Bounds on LiH₅⁶⁺ (centred pentagon, R = 1.5 bohr) carried over from other molecules

Two electrons move in the continuum around fixed nuclei: Li, H(2), H(3), H(4) and H(5) go round a regular pentagon, at a distance R from H(1) at its centre, where R = 1.5. In atomic units Ĥ = h₁ + h₂ + 1/r₁₂, with h = −∇²/2 − 1/r_H(1) − 3/r_Li − 1/r_H(2) − 1/r_H(3) − 1/r_H(4) − 1/r_H(5). Energies omit the nuclear repulsion, 4·1/1.5 + 3/1.5 + 3·1/1.7633 + 2·3/1.7633 + 3·1/2.8532 + 2·3/2.8532 ≈ 12.925. The point group is C2v, with H(1) at (0, 0, −0.38), Li at (0, 0, 1.13), H(2) at (0, 1.43, 0.09) and H(3) at (0, 0.88, −1.59) and the others placed by symmetry. How well do certified results for other charges and sizes bound the energy E of its lowest singlet and triplet, with no new integral?

Bounds are rounded outwards (lower ones down, upper ones up), with L/κ and its weighted sum rounded down and the cost of missing charge up. Percentages come from the printed numbers.

Let another molecule have the certified lower bound L, and fit on some of these centres when enlarged κ times. Scaling gives κT − ΣZ/r + 1/r₁₂ ≥ L/κ with its charges Z, where T is the kinetic energy. Averaging over equivalent placings shares those charges out. From a library of solved molecules of comparable charge and size, a linear program picks some, with weights w that use no more repulsion than Ĥ has (Σw ≤ 1), and leave a share t = 1 − Σwκ ≥ 0 of T. If charges totalling z are missing once w is rounded down, they and tT are bounded like a hydrogenic atom, which costs z²/t for singlets and 5z²/(8t) for triplets. Then E is at least Σ wL/κ less that cost. Each row names a molecule, its charges and the centres that it is put on, and κ is the first two centres' distance here over that in the molecule (rounded up if irrational).

singlets of diatomics | L | κ | Z at H(1) | Z at Li | Z at H(2) | Z at H(3) | L/κ | w
Li₂⁴⁺ (3, 3) on H(1), Li | −11.539 | 1.5/2 = 0.75 | 3 | 3 | 0 | 0 | −15.386 | 0.048
Li₂⁴⁺ (3, 3) on Li, H(2) | −10.670 | 1.763356/3 ≈ 0.58779 | 0 | 3 | 1.5 | 0 | −18.153 | 0.235
Be₂⁶⁺ (4, 4) on Li, H(3) | −18.805 | 2.85317/2.5 ≈ 1.14127 | 0 | 4 | 0 | 2 | −16.478 | 0.323
Be₂⁶⁺ (4, 4) on H(2), H(4) | −18.805 | 2.85317/2.5 ≈ 1.14127 | 0 | 0 | 2 | 2 | −16.478 | 0.176
Be₂⁶⁺ (4, 4) on H(2), H(5) | −18.805 | 2.85317/2.5 ≈ 1.14127 | 0 | 0 | 4 | 0 | −16.478 | 0.073
C₂¹⁰⁺ (6, 6) on H(1), Li | −44.857 | 1.5/1.25 = 1.2 | 6 | 6 | 0 | 0 | −37.381 | 0.142
weighted sum |  | 0.99733709 | 0.996 | 2.993 | 0.9965 | 0.998 | −19.7381 | 0.997

With z = 0.004 + 0.007 + 2·0.0035 + 2·0.002 and t = 0.00266291, E ≥ −19.7381 − 0.1818 = −19.9199.

singlets of up to five centres | L | κ | Z at H(1) | Z at Li | Z at H(2) | Z at H(3) | L/κ | w
B₂⁸⁺ (5, 5) on Li, H(3) | −29.508 | 2.85317/2 ≈ 1.42659 | 0 | 5 | 0 | 2.5 | −20.685 | 0.103
C₂¹⁰⁺ (6, 6) on H(1), Li | −44.857 | 1.5/1.25 = 1.2 | 6 | 6 | 0 | 0 | −37.381 | 0.026
NC¹¹⁺ (7, 6) on Li, H(1) | −56.939 | 1.5/1 = 1.5 | 6 | 7 | 0 | 0 | −37.960 | 0.139
NC¹¹⁺ (7, 6) on Li, H(2) | −56.939 | 1.763356/1 ≈ 1.76336 | 0 | 7 | 3 | 0 | −32.291 | 0.086
H₅³⁺ (1, 1, 1, 1, 1) on Li, H(2), H(3), H(4), H(5) | −3.217 | 1.763356/3 ≈ 0.58779 | 0 | 1 | 1 | 1 | −5.474 | 0.546
He₅⁸⁺ (2, 2, 2, 2, 2) on Li, H(2), H(3), H(4), H(5) | −15.520 | 1.763356/1.25 ≈ 1.41069 | 0 | 2 | 2 | 2 | −11.002 | 0.097
weighted sum |  | 0.996058 | 0.99 | 2.986 | 0.998 | 0.9975 | −15.2120 | 0.997

With z = 0.01 + 0.014 + 2·0.002 + 2·0.0025 and t = 0.003942, E ≥ −15.2120 − 0.2763 = −15.4883.

singlets of up to six centres | L | κ | Z at H(1) | Z at Li | Z at H(2) | Z at H(3) | L/κ | w
BeLi⁵⁺ (4, 3) on Li, H(1) | −18.705 | 1.5/1.25 = 1.2 | 3 | 4 | 0 | 0 | −15.588 | 0.045
C₂¹⁰⁺ (6, 6) on H(1), Li | −50.861 | 1.5/0.8 = 1.875 | 6 | 6 | 0 | 0 | −27.126 | 0.003
NB¹⁰⁺ (7, 5) on Li, H(3) | −52.809 | 2.85317/1.25 ≈ 2.28254 | 0 | 7 | 0 | 2.5 | −23.137 | 0.091
NC¹¹⁺ (7, 6) on Li, H(1) | −56.939 | 1.5/1 = 1.5 | 6 | 7 | 0 | 0 | −37.960 | 0.011
NC¹¹⁺ (7, 6) on Li, H(2) | −56.939 | 1.763356/1 ≈ 1.76336 | 0 | 7 | 3 | 0 | −32.291 | 0.076
HeH₅⁵⁺ (1, 2, 1, 1, 1, 1) on H(1), Li, H(2), H(3), H(4), H(5) | −7.049 | 1.5/2 = 0.75 | 1 | 2 | 1 | 1 | −9.399 | 0.771
weighted sum |  | 0.9961015 | 0.99 | 2.986 | 0.999 | 0.9985 | −13.0067 | 0.997

With z = 0.01 + 0.014 + 2·0.001 + 2·0.0015 and t = 0.0038985, E ≥ −13.0067 − 0.2158 = −13.2225. From above, the library's best singlet trial function for this shape, that of HeH₅⁵⁺ (1, 2, 1, 1, 1, 1) on H(1), Li, H(2), H(3), H(4), H(5), with κ = 0.75, has T ≤ 2.474, 1/r₁₂ ≤ 0.652 and Σ1/r ≥ 1.535 at H(1), 2.640 at Li, 0.968 at H(2)/H(5) and 0.709 at H(3)/H(4), so E ≤ 2.474/0.75² + (0.652 − 1.535 − 3·2.640 − 2·0.968 − 2·0.709)/0.75 ≤ −11.811.

triplets of diatomics | L | κ | Z at H(1) | Z at Li | Z at H(2) | Z at H(3) | L/κ | w
Li₂⁴⁺ (3, 3) on Li, H(2) | −10.670 | 1.763356/3 ≈ 0.58779 | 0 | 3 | 1.5 | 0 | −18.153 | 0.297
Be₂⁶⁺ (4, 4) on Li, H(3) | −18.805 | 2.85317/2.5 ≈ 1.14127 | 0 | 4 | 0 | 2 | −16.478 | 0.318
Be₂⁶⁺ (4, 4) on H(2), H(4) | −18.805 | 2.85317/2.5 ≈ 1.14127 | 0 | 0 | 2 | 2 | −16.478 | 0.17
B₂⁸⁺ (5, 5) on H(2), H(4) | −29.508 | 2.85317/2 ≈ 1.42659 | 0 | 0 | 2.5 | 2.5 | −20.685 | 0.009
B₂⁸⁺ (5, 5) on H(2), H(5) | −29.508 | 2.85317/2 ≈ 1.42659 | 0 | 0 | 5 | 0 | −20.685 | 0.038
CB⁹⁺ (6, 5) on H(1), Li | −38.546 | 1.5/1.25 = 1.2 | 6 | 5 | 0 | 0 | −32.122 | 0.166
weighted sum |  | 0.99776312 | 0.996 | 2.993 | 0.998 | 0.9985 | −19.7372 | 0.998

With z = 0.004 + 0.007 + 2·0.002 + 2·0.0015 and t = 0.00223688, E ≥ −19.7372 − 0.0906 = −19.8278.

triplets of up to five centres | L | κ | Z at H(1) | Z at Li | Z at H(2) | Z at H(3) | L/κ | w
BLi⁶⁺ (5, 3) on Li, H(3) | −19.815 | 2.85317/2.5 ≈ 1.14127 | 0 | 5 | 0 | 1.5 | −17.363 | 0.038
OB¹¹⁺ (8, 5) on Li, H(1) | −56.676 | 1.5/1 = 1.5 | 5 | 8 | 0 | 0 | −37.784 | 0.2
FBe¹¹⁺ (9, 4) on Li, H(2) | −61.077 | 1.763356/1 ≈ 1.76336 | 0 | 9 | 2 | 0 | −34.637 | 0.028
H₅³⁺ (1, 1, 1, 1, 1) on Li, H(2), H(3), H(4), H(5) | −3.121 | 1.763356/3 ≈ 0.58779 | 0 | 1 | 1 | 1 | −5.310 | 0.515
HeH₄⁴⁺ (2, 1, 1, 1, 1) on Li, H(2), H(3), H(4), H(5) | −5.961 | 1.763356/2 ≈ 0.88168 | 0 | 2 | 1 | 1 | −6.761 | 0.008
He₅⁸⁺ (2, 2, 2, 2, 2) on Li, H(2), H(3), H(4), H(5) | −14.732 | 1.763356/1.25 ≈ 1.41069 | 0 | 2 | 2 | 2 | −10.444 | 0.209
weighted sum |  | 0.99734184 | 1 | 2.991 | 0.997 | 0.998 | −14.1580 | 0.998

With z = 0.009 + 2·0.003 + 2·0.002 and t = 0.00265816, E ≥ −14.1580 − 0.0849 = −14.2429.

triplets of up to six centres | L | κ | Z at H(1) | Z at Li | Z at H(2) | Z at H(3) | L/κ | w
HeH₅⁵⁺ (1, 2, 1, 1, 1, 1) on H(1), Li, H(2), H(3), H(4), H(5) | −6.809 | 1.5/2 = 0.75 | 1 | 2 | 1 | 1 | −9.079 | 1
weighted sum |  | 0.75 | 1 | 2 | 1 | 1 | −9.0790 | 1

With z = 1 and t = 0.25, E ≥ −9.0790 − 2.5000 = −11.5790. From above, the library's best triplet trial function for this shape, that of HeH₅⁵⁺ (1, 2, 1, 1, 1, 1) on H(1), Li, H(2), H(3), H(4), H(5), with κ = 0.75, has T ≤ 2.824, 1/r₁₂ ≤ 0.422 and Σ1/r ≥ 1.613 at H(1), 2.434 at Li, 0.928 at H(2)/H(5) and 0.857 at H(3)/H(4), so E ≤ 2.824/0.75² + (0.422 − 1.613 − 3·2.434 − 2·0.928 − 2·0.857)/0.75 ≤ −11.063.

Solving this system directly shows the losses. In brackets is each bound's distance from the direct upper bound, relative to the ionization energy (the ion's ground energy, from a separate trial function, less this level's upper bound: −7.039 + 12.422 = 5.383 for ¹A₁, −7.039 + 11.183 = 4.144 for ³A₁):

spin | direct enclosure | direct, without electron repulsion | carried lower bounds | carried upper bound
singlet | [−12.4220526, −12.4220093] | −14.092 (31%) | −19.9199 (139%), −15.4883 (57%), −13.2225 (15%) | −11.811 (11%)
triplet | [−11.183505, −11.183312] | −11.811 (15%) | −19.8278 (209%), −14.2429 (74%), −11.5790 (9.5%) | −11.063 (2.9%)

The carried bounds alone put the triplet at least 0.2320 above the singlet.